Combining N-representability conditions on a budget: 6 electrons in 9 orbitals of the cation C[CH+]Cl

The cation C₂H₄Cl⁺ (SMILES C[CH+]Cl, with its heavy atoms numbered from the left). Its heavy atoms lie in the xy plane. Bond lengths in Å: C2–Cl 1.62; C2–H7 1.09. We keep 6 electrons in 9 localized RHF/cc-pVDZ orbitals, and freeze the other 26. Filled in the mean field: 1 = σ(C2–H7), 2 = πz(C2–Cl), 3 = p(Cl). Empty: 4 = πz*(C2–Cl), 5 = σ*(C2–H7), 6 = outer d(Cl), 7 = outer d′(Cl), 8 = outer π(C2–Cl), 9 = outer hybrid(Cl). Outer orbitals lie beyond the valence shells.

H = Σ h_pq E_pq + ½ Σ (pq|rs)(E_pq E_rs − δ_qr E_ps), where E_pq = a_p†a_q + b_p†b_q, and a and b annihilate up and down electrons. Our bounds are for this finite model, defined by these rounded integrals, with h_pq = h_qp, (pq|rs) = (qp|rs) = (rs|pq) and all others zero. Repulsion integrals under 15 were replaced by their mean field. All energies are in millihartree.
h11 = −2829, h22 = −2697, h33 = −2673, h44 = −2322, h55 = −1868, h66 = −1717, h77 = −1716, h88 = −1756, h99 = −1550, h13 = −52, h15 = −173, h18 = 52, h24 = 31, h35 = −26, h38 = −7, h39 = 332, h46 = −6, h57 = −23, h58 = −48, h59 = 46, h78 = −5, h79 = 2, h89 = 117
(11|11) = 727, (11|22) = 284, (11|33) = 256, (11|44) = 477, (11|55) = 647, (11|66) = 252, (11|77) = 253, (11|88) = 327, (11|99) = 242, (22|22) = 487, (22|33) = 454, (22|44) = 354, (22|55) = 273, (22|66) = 501, (22|77) = 497, (22|88) = 420, (22|99) = 394, (33|33) = 539, (33|44) = 310, (33|55) = 249, (33|66) = 534, (33|77) = 536, (33|88) = 471, (33|99) = 452, (44|44) = 532, (44|55) = 447, (44|66) = 320, (44|77) = 320, (44|88) = 350, (44|99) = 282, (55|55) = 640, (55|66) = 245, (55|77) = 245, (55|88) = 309, (55|99) = 234, (66|66) = 587, (66|77) = 550, (66|88) = 465, (66|99) = 442, (77|77) = 584, (77|88) = 465, (77|99) = 443, (88|88) = 468, (88|99) = 398, (99|99) = 411
(14|14) = 40, (15|15) = 153, (18|18) = 25, (23|23) = 26, (24|24) = 68, (26|26) = 78, (27|27) = 74, (36|36) = 90, (37|37) = 95, (38|38) = 76, (39|39) = 79, (45|45) = 25, (46|46) = 15, (67|67) = 18, (68|68) = 24, (69|69) = 20, (78|78) = 23, (79|79) = 21, (89|89) = 19
(11|15) = 22, (11|18) = −85, (11|24) = 84, (11|35) = 24, (11|38) = 42, (11|39) = −28, (11|58) = −42, (22|15) = 44, (22|24) = −60, (22|38) = −18, (22|39) = −86, (22|89) = −28, (33|15) = 32, (33|18) = 16, (33|24) = −69, (33|35) = −23, (33|38) = −42, (33|39) = −104, (33|58) = 22, (33|89) = −33, (44|15) = 110, (44|18) = −35, (44|24) = 77, (44|38) = 26, (44|39) = −45, (44|58) = −21, (55|15) = −16, (55|18) = −64, (55|24) = 75, (55|35) = 26, (55|38) = 37, (55|39) = −26, (55|58) = −37, (66|15) = 33, (66|18) = 16, (66|24) = −88, (66|35) = −23, (66|38) = −44, (66|39) = −102, (66|58) = 21, (66|89) = −34, (77|15) = 33, (77|18) = 16, (77|24) = −86, (77|35) = −24, (77|38) = −44, (77|39) = −102, (77|58) = 21, (77|89) = −33, (88|15) = 46, (88|24) = −34, (88|38) = −35, (88|39) = −75, (88|89) = −32, (99|15) = 26, (99|24) = −51, (99|35) = −17, (99|38) = −16, (99|39) = −76, (99|58) = 15, (99|89) = −29
(14|45) = 28, (15|18) = −15, (15|24) = 27, (15|58) = −17, (18|24) = −16, (24|38) = 32, (24|39) = 17, (26|37) = −49, (26|46) = −31, (27|36) = 45, (27|47) = −29, (36|47) = −17, (36|69) = −25, (37|46) = 20, (37|79) = −27, (39|89) = 16

What is the best lower bound on the energy E of the lowest singlet that we can find, if the conditions that we add to P, Q and G may cost 3000 in all? The variational 2-RDM (two-electron reduced density matrix) lower bound, or bootstrap, is a semidefinite program. Its unknowns are the one- and two-body moments (expectation values), and it minimizes ⟨H⟩ under conditions that the true state meets. The moments that it finds, the minimizer, need not be those of any state. They can be taken real, and averaged over spin rotations and the changes of orbitals' signs that leave H unchanged. We start with the sum rules ⟨N⟩ = 6, ⟨E_pq N⟩ = 6⟨E_pq⟩ and ⟨S²⟩ = 0, and with ⟨O†O⟩ ≥ 0 for every O that removes two electrons (the P condition), adds two (Q) or moves one (G).

For orbital 1, say, α1 = a1†a1, β1 = b1†b1, α1′ = 1 − α1, n1 = E11, m1 = 2 − n1, S1 is its spin, and s1 and d1 project on single and double occupation. A configuration lists the number of electrons in each orbital. The upper bound comes from a truncated configuration-interaction (CI) trial state, here CISD (up to two electrons moved from 222000000), at −10774.021. Its main configurations, with their weights rounded down, are 222000000 97.1%, 022020000 0.67%, 202200000 0.43%, 211001100 0.40%, 220000200 0.16%, 220000002 0.15%. We build several such states with the help of full CI, which is affordable here, and pick one with a small error. Full CI also guides the search, by showing how much is left to gain. Numbers are computed in floating point unless they are called proved. Proved bounds are rounded outwards. Unproved energies and gains can be off by 1 in their last digit, as we round them so that they add up. Working uses the printed numbers, an expectation value given without working uses the unrounded moments, and a 0 may be a small number rounded.

P, Q and G give −10781.675, which leaves a gap of 7.654. We show a few of the moments, rounded, in units of 10⁻⁴. We mostly pick ones that differ a lot from the trial state's, or that a test below depends on.
moment | meaning | trial state | minimizer
d8 | outer π(C2–Cl) doubly occupied | 14 | 26
m1m2 | holes in σ(C2–H7) times holes in πz(C2–Cl) | 14 | 262
m1m3 | holes in σ(C2–H7) times holes in p(Cl) | 0 | 176
m1n4 | holes in σ(C2–H7) times electrons in πz*(C2–Cl) | 51 | 236
m1n5 | holes in σ(C2–H7) times electrons in σ*(C2–H7) | 280 | 328
S3·S8 | spin correlation of p(Cl) and outer π(C2–Cl) | −11 | −15
E42² | a pair from πz(C2–Cl) to πz*(C2–Cl) | −1298 | −1798
Against the trial state, the minimizer changes the terms of H that move no electrons by +11.18. Among the others, it saves most on moving a pair from πz(C2–Cl) to πz*(C2–Cl) (−3.40), then a pair from σ(C2–H7) to σ*(C2–H7) (−1.68), then a pair from σ(C2–H7) to πz*(C2–Cl) (−1.50).
With K = n4 + n5 + n6 + n7 + n8 + n9 electrons excited, ⟨K(K − 1)⟩/⟨K⟩ would be 1 for double excitations alone. It is 0.98 in the trial state and 2.26 in the minimizer, whose excitations come in larger bunches.

Erdahl's T1 condition is ⟨O†O + OO†⟩ ≥ 0 for any sum O of products of three annihilators. The three-body terms cancel. T2 is like T1, but for products of a creator followed by two annihilators. The negative eigenvalues of the whole T1 matrix, over spin orbitals, add up to −940 in those units, with most weight on products of the orbitals 145 (23%), 224 (8%), 247 (6%) and 239 (5%). Those of T2 add up to −7502, led by 2†15 (4%), 4†24 (2%), 1†24 (2%) and 3†24 (2%).

To find the numbered tests, we scan thousands of simple inequalities at the minimizer, and pick a few that it breaks, favouring short ones with a large estimated gain.

(1) The spin of p(Cl) can couple to outer π(C2–Cl) only while that holds one electron, and S3·S8 is −¾ in a singlet and ¼ in a triplet. So S3·S8 ≥ −¾ s8.
⟨¾ s8 + S3·S8⟩ = ¾(13) + (−15) = −5.25, which is impossible. The trial state gives 3.5.

(2) X = α4 + α5 − α1′ takes integer values, so X(X − 1) ≥ 0.
⟨½X(X − 1)⟩ = ⟨α1′ − α1′α4 − α1′α5 + α4α5⟩ = 111 − 59 − 84 + 8 = −24, which is impossible. The trial state gives 1.9.

(3) X = β4 + α5 − α1′ takes integer values, so X(X − 1) ≥ 0.
⟨½X(X − 1)⟩ = ⟨α1′ − α1′β4 − α1′α5 + β4α5⟩ = 111 − 59 − 84 + 10 = −22, which is impossible. The trial state gives 1.9.

(4) W = 2 S3·S8 + S1·S8 vanishes unless outer π(C2–Cl) has an unpaired electron. If only orbital 3 has one too, W ≥ −3/2, and if only 1 has, W ≥ −¾. If both have, W is ¾ in the quartet and −¾ ± ½√3 in the doublets. So, rounding down, W ≥ −(13/8) s8.
⟨(13/8) s8 + 2 S3·S8 + S1·S8⟩ = (13/8)(13) + 2(−15) + (−6) ≈ −14.9, which is impossible. The trial state gives 6.5.

Braces limit O to some orbitals. Three sets in braces give the orbitals for each of O's three factors. Doublet or quartet limits O to that spin.
A condition's cost is its number of Lagrange multipliers: one for an equation or inequality, and r(r + 1)/2 for each spin block with r rows, which makes 10044 for P, Q and G. Its least eigenvalue is that of its matrix at the current minimizer, in the moments' units, with a row for each distinct product of operators. Its gain is the rise in the bound when we add it and solve again.
These are the candidates, each tried on its own. Some come from the tests. The others are of types drawn at random, with any orbitals picked from many choices for a large estimated gain, at this minimizer or at the one with another candidate added.
condition | cost | least eigenvalue | gain
(a) (3) alone | 1 | – | 0.626
(b) (2) for every choice of orbitals | 84 | – | 0.862
(c) T1 on {4,5}{4,5,8}{1,2,3,4} | 490 | −29 | 1.402
(d) T2 on {1,2,5}†{1,5}{1,2,3} | 681 | −45 | 1.281
(e) T2 on {3,8,9}†{2,4}{1,3,8} | 837 | −14 | 0.701
(f) T1 on {1,2,4,5,8} | 875 | −34 | 1.860
(g) T1 on {2,4}{3,9}{1,3,5,6,8,9} | 991 | −18 | 0.279
(h) quartet T2 on {1,2,4,5,6} | 1275 | −42 | 1.461

Do the gains add? We try some pairs.
conditions | cost | sum of their gains | gain together
(a) and (c) | 491 | 2.028 | 1.402
(a) and (e) | 838 | 1.327 | 1.349
(a) and (g) | 992 | 0.905 | 0.775
(b) and (f) | 959 | 2.722 | 1.860
(c) and (e) | 1327 | 2.103 | 2.032
(c) and (f) | 1365 | 3.262 | 1.869
(c) and (g) | 1481 | 1.681 | 1.533
(d) and (f) | 1556 | 3.141 | 2.040
(e) and (g) | 1828 | 0.980 | 0.892
(f) and (g) | 1866 | 2.139 | 2.027
(f) and (h) | 2150 | 3.321 | 2.209
(g) and (h) | 2266 | 1.740 | 1.580
Of these pairs, (c) and (f) overlap most, by 1.393. (a) and (e) help each other most, by 0.022.

These are all the combinations that fit the budget and leave no room for another candidate.
conditions | cost | sum of their gains | gain together
(a), (b), (c), (d), (e) and (f) | 2968 | 6.732 | 2.779
(a), (b), (c), (d) and (g) | 2247 | 4.450 | 1.809
(a), (b), (c), (d) and (h) | 2531 | 5.632 | 2.076
(a), (b), (c), (e) and (g) | 2403 | 3.870 | 2.064
(a), (b), (c), (e) and (h) | 2687 | 5.052 | 2.688
(a), (b), (c), (f) and (g) | 2441 | 5.029 | 2.034
(a), (b), (c), (f) and (h) | 2725 | 6.211 | 2.244
(a), (b), (c), (g) and (h) | 2841 | 4.630 | 2.152
(a), (b), (d), (e) and (g) | 2594 | 3.749 | 2.246
(a), (b), (d), (e) and (h) | 2878 | 4.931 | 2.525
(a), (b), (d), (f) and (g) | 2632 | 4.908 | 2.147
(a), (b), (d), (f) and (h) | 2916 | 6.090 | 2.265
(a), (b), (e), (f) and (g) | 2788 | 4.328 | 2.513
(a), (c), (d), (e) and (g) | 3000 | 4.289 | 2.375
(a), (d), (g) and (h) | 2948 | 3.647 | 1.814
(a), (e), (f) and (h) | 2988 | 4.648 | 2.791
We keep (a), (e), (f) and (h). Adding up the separate gains would have chosen (a), (b), (c), (d), (e) and (f), and lost 0.012.

The gap is now 4.863. What is still wrong with the minimizer?
moment | meaning | trial state | minimizer
d7 | outer d′(Cl) doubly occupied | 26 | 36
m1m2 | holes in σ(C2–H7) times holes in πz(C2–Cl) | 14 | 140
m1m3 | holes in σ(C2–H7) times holes in p(Cl) | 0 | 110
S2·S9 | spin correlation of πz(C2–Cl) and outer hybrid(Cl) | 0 | 5
E62² | a pair from πz(C2–Cl) to outer d(Cl) | −613 | −796
Against the trial state, the minimizer changes the terms of H that move no electrons by +9.18. Among the others, it saves most on moving a pair from πz(C2–Cl) to outer d(Cl) (−1.43), then a pair from σ(C2–H7) to σ*(C2–H7) (−1.36), then an electron from πz(C2–Cl) to πz*(C2–Cl) (−1.32).
⟨K(K − 1)⟩/⟨K⟩ is 1.79, against 0.98 in the trial state.

The negative eigenvalues of T1 add up to −427, led by 145 (11%), 237 (9%), 236 (8%) and 224 (7%). Those of T2 add up to −3492, led by 2†15 (3%), 3†23 (2%), 3†24 (2%) and 1†12 (2%).

(5) The spin of πz(C2–Cl) can couple to outer hybrid(Cl) only while that holds one electron. So S2·S9 ≤ ¼ s9.
⟨¼ s9 − S2·S9⟩ = ¼(7) − 5 = −3.25, which is impossible. The trial state gives 1.2.

(6) The spin of outer d′(Cl) can't pair fully with πz(C2–Cl) and p(Cl) at once. They have spin j ≤ 1, and its product with a spin ½ is at least −(j + 1)/2. So S7·(S2 + S3) ≥ −s7.
⟨s7 + S2·S7 + S3·S7⟩ = 36 + (−24) + (−20) = −8, which is impossible. The trial state gives 0.1.

T2′ extends T2 by letting each of its two squares add its own single annihilators, on any of the same orbitals, to O.
Leaving out each addition in turn would lose 0.000, 0.582, 0.579 and 0.319. So (3) could now be dropped. For comparison, P, Q and G would leave 4.266 with all of T1 at a cost of 32490, or 1.498 with all of T2′ at a cost of 332028.

For the conditions that we kept, the Lagrange multipliers write H as a constant plus terms with nonnegative expectation values (a sum-of-squares certificate, too long to print). Rounding them and the trial state, checking in exact arithmetic and rounding the result outwards proves −10778.885 ≤ E ≤ −10774.021.
Evaluating the certificate in the trial state shows where the remaining gap is, rounded so as to add up: 1.589 in P, 0.220 in Q, 2.299 in G, 0.346 in T2 on {3,8,9}†{2,4}{1,3,8}, 0.202 in T1 on {1,2,4,5,8} and 0.207 in quartet T2 on {1,2,4,5,6}. The other condition has under 0.001. Full CI gives −10775.410, so 1.389 of the gap is the trial state's own error.